Order of two Bloch levels at S in a rectangular lattice with plane group p2mm

A particle in the infinite continuum has H = −∇² + V, with

V = −2 C₁ + C₂
C₁ = cos x cos y
C₂ = cos 2x cos y

The coordinates are the phases bᵢ·r of the cell's reciprocal basis, so ∇² = ∂x² + 2∂y², with energies in units of ħ²b₁²/2m. Reciprocal vectors G = (h, j) have integer entries, and |G|² = h² + 2j².

At Bloch vector k = (1/2, 1/2), sector A is even under (x, y) → (−x, y), and odd under (−x, −y). Sector B is odd under (−x, y) and (x, −y). Bound their lowest levels, E_A and E_B, and Δ = E_B − E_A.

Bounds are rounded outwards (lower ones down, upper ones up). Percentages, and bounds on Δ for this V, come from the printed numbers.

Term by term, V ≥ v = −(2×1 + 1×1) = −3.

Sector A has symmetrized waves of kinetic energy 0.75, 2.75, 4.75, …, of which nine are needed.

function | kinetic energy t | mean square
f₁ = cos(x/2) sin(y/2) | 0.75 | 1/4
f₂ = cos(3x/2) sin(y/2) | 2.75 | 1/4
f₃ = cos(x/2) sin(3y/2) | 4.75 | 1/4
f₄ = cos(5x/2) sin(y/2) | 6.75 | 1/4
f₅ = cos(3x/2) sin(3y/2) | 6.75 | 1/4
f₆ = cos(5x/2) sin(3y/2) | 10.75 | 1/4
f₇ = cos(x/2) sin(5y/2) | 12.75 | 1/4
f₈ = cos(3x/2) sin(5y/2) | 14.75 | 1/4
f₉ = cos(5x/2) sin(5y/2) | 18.75 | 1/4

C₁f₁ = −(1/4) f₁ − (1/4) f₂ + (1/4) f₃ + (1/4) f₅
C₂f₁ = −(1/4) f₂ − (1/4) f₄ + (1/4) f₅ + (1/4) f₆
Vf₁ = 0.5 f₁ + 0.25 f₂ − 0.5 f₃ − 0.25 f₄ − 0.25 f₅ + 0.25 f₆
C₁f₃ = (1/4) f₁ + (1/4) f₂ + (1/4) f₇ + (1/4) f₈
C₂f₃ = (1/4) f₂ + (1/4) f₄ + (1/4) f₈ + (1/4) f₉
Vf₃ = −0.5 f₁ − 0.25 f₂ + 0.25 f₄ − 0.5 f₇ − 0.25 f₈ + 0.25 f₉

So f₁ has energy θ = 0.75 + 0.5 = 1.25, and squared couplings (after normalization) w₂ = 0.25² = 0.0625, w₃ = 0.5² = 0.25, w₄ = 0.25² = 0.0625, w₅ = 0.25² = 0.0625 and w₆ = 0.25² = 0.0625. Orthogonal to f₁ and f₃, H ≥ t + v ≥ 2.75 − 3 = −0.25. So E = −0.3 is a lower bound if the Schur complement of H − E on f₁ and f₃ is nonnegative. Each other function lowers that by at most the product of its couplings over t + v − E, which leaves 1/4 × [[a, b], [b, c]], with
a = 1.55 − 0.0625/0.05 − 0.125/4.05 − 0.0625/8.05 ≥ 0.261
c = 5.05 − 0.0625/0.05 − 0.0625/4.05 − 0.25/10.05 − 0.0625/12.05 − 0.0625/16.05 ≥ 3.75
|b| = |−0.5 + 0.0625/0.05 + 0.0625/4.05| ≤ 0.766
As a > 0 and ac ≥ b², E_A ≥ −0.3. From above, f₁ + u f₃ has energy (1.25 − u + 4.75 u²)/(1 + u²), and u = 0.14 gives E_A ≤ 1.18.

Sector B starts at t = 0.75, 2.75, 4.75, …, of which eight are needed.

function | t | mean square
g₁ = sin(x/2) sin(y/2) | 0.75 | 1/4
g₂ = sin(3x/2) sin(y/2) | 2.75 | 1/4
g₃ = sin(x/2) sin(3y/2) | 4.75 | 1/4
g₄ = sin(5x/2) sin(y/2) | 6.75 | 1/4
g₅ = sin(3x/2) sin(3y/2) | 6.75 | 1/4
g₆ = sin(5x/2) sin(3y/2) | 10.75 | 1/4
g₇ = sin(7x/2) sin(y/2) | 12.75 | 1/4
g₈ = sin(7x/2) sin(3y/2) | 16.75 | 1/4

C₁g₁ = (1/4) g₁ − (1/4) g₂ − (1/4) g₃ + (1/4) g₅
C₂g₁ = (1/4) g₂ − (1/4) g₄ − (1/4) g₅ + (1/4) g₆
Vg₁ = −0.5 g₁ + 0.75 g₂ + 0.5 g₃ − 0.25 g₄ − 0.75 g₅ + 0.25 g₆
C₁g₂ = −(1/4) g₁ + (1/4) g₃ − (1/4) g₄ + (1/4) g₆
C₂g₂ = (1/4) g₁ − (1/4) g₃ − (1/4) g₇ + (1/4) g₈
Vg₂ = 0.75 g₁ − 0.75 g₃ + 0.5 g₄ − 0.5 g₆ − 0.25 g₇ + 0.25 g₈

Here θ = 0.75 − 0.5 = 0.25, and w₂ = 0.75² = 0.5625, w₃ = 0.5² = 0.25, w₄ = 0.25² = 0.0625, w₅ = 0.75² = 0.5625 and w₆ = 0.25² = 0.0625. Keeping g₁ and g₂, with E = −0.38 below 4.75 − 3:
a = 0.63 − 0.25/2.13 − 0.625/4.13 − 0.0625/8.13 ≥ 0.353
c = 3.13 − 0.5625/2.13 − 0.25/4.13 − 0.25/8.13 − 0.0625/10.13 − 0.0625/14.13 ≥ 2.764
|b| = |0.75 + 0.375/2.13 + 0.125/4.13 + 0.125/8.13| ≤ 0.972
As a > 0 and ac ≥ b², E_B ≥ −0.38. From above, g₁ + u g₂ has energy (0.25 + 1.5 u + 2.75 u²)/(1 + u²), and u = −0.28 gives E_B ≤ 0.05.

So far −1.56 ≤ Δ ≤ 0.35, which leaves the order open. Now let P project on a sector's n functions of least kinetic energy, listed above or not. Ritz's upper bound ignores the rest. Schur's lower bound keeps the couplings to them, but lowers V to −3 among them. Aronszajn's lowers W = V + 3 ≥ 0 to WP(PWP)⁻¹PW, and also bounds the second level, which Temple's inequality needs.

sector | n | Ritz (upper) | Schur | Aronszajn | Temple | (upper − best lower)/splitting | time
A | 1 | 1.25 | −0.30 | −0.28 | no bound | 118% | 4 ms
A | 3 | 1.152 | 1.080 | 1.083 | 0.971 | 5.3% | 3 ms
A | 8 | 1.11154 | 1.11103 | 1.11104 | 1.10697 | 0.039% | 3 ms
A | 18 | 1.1111249 | 1.1111203 | 1.1111203 | 1.1110388 | 0.00036% | 5 ms
B | 1 | 0.25 | −0.89 | −0.70 | −4.56 | 74% | 3 ms
B | 3 | −0.05 | −0.25 | −0.23 | −0.39 | 14% | 3 ms
B | 8 | −0.1787 | −0.1817 | −0.1816 | −0.1926 | 0.22% | 4 ms
B | 18 | −0.1812324 | −0.1812392 | −0.1812391 | −0.1813050 | 0.00052% | 4 ms

Hence −1.2923640 ≤ Δ ≤ −1.2923527, and B is lower. Among all the levels at this k (uncertified), E_A is band 4 and E_B is band 1.

First-order perturbation theory gives Δ = −1. Second order gives 1.25 − 0.0625/2 − 0.25/4 − 0.125/6 − 0.0625/10 ≈ 1.129 for A, which is provably too high, by about 1.4% of |Δ|. For B it gives 0.25 − 0.5625/2 − 0.25/4 − 0.625/6 − 0.0625/10 ≈ −0.204, which is provably too low, by about 1.8% of |Δ|.

By Hellmann–Feynman, ⟨C⟩ is a level's slope in that term's amplitude. The means in the converged states are uncertified, and the last column is proved.

term | mean in f₁ | in state A | in g₁ | in state B | Δ without the term
C₁ | −1/4 | −0.08 | 1/4 | 0.52 | [−0.000001, 0.000001]
C₂ | 0 | 0.05 | 0 | −0.27 | [−0.980, −0.979]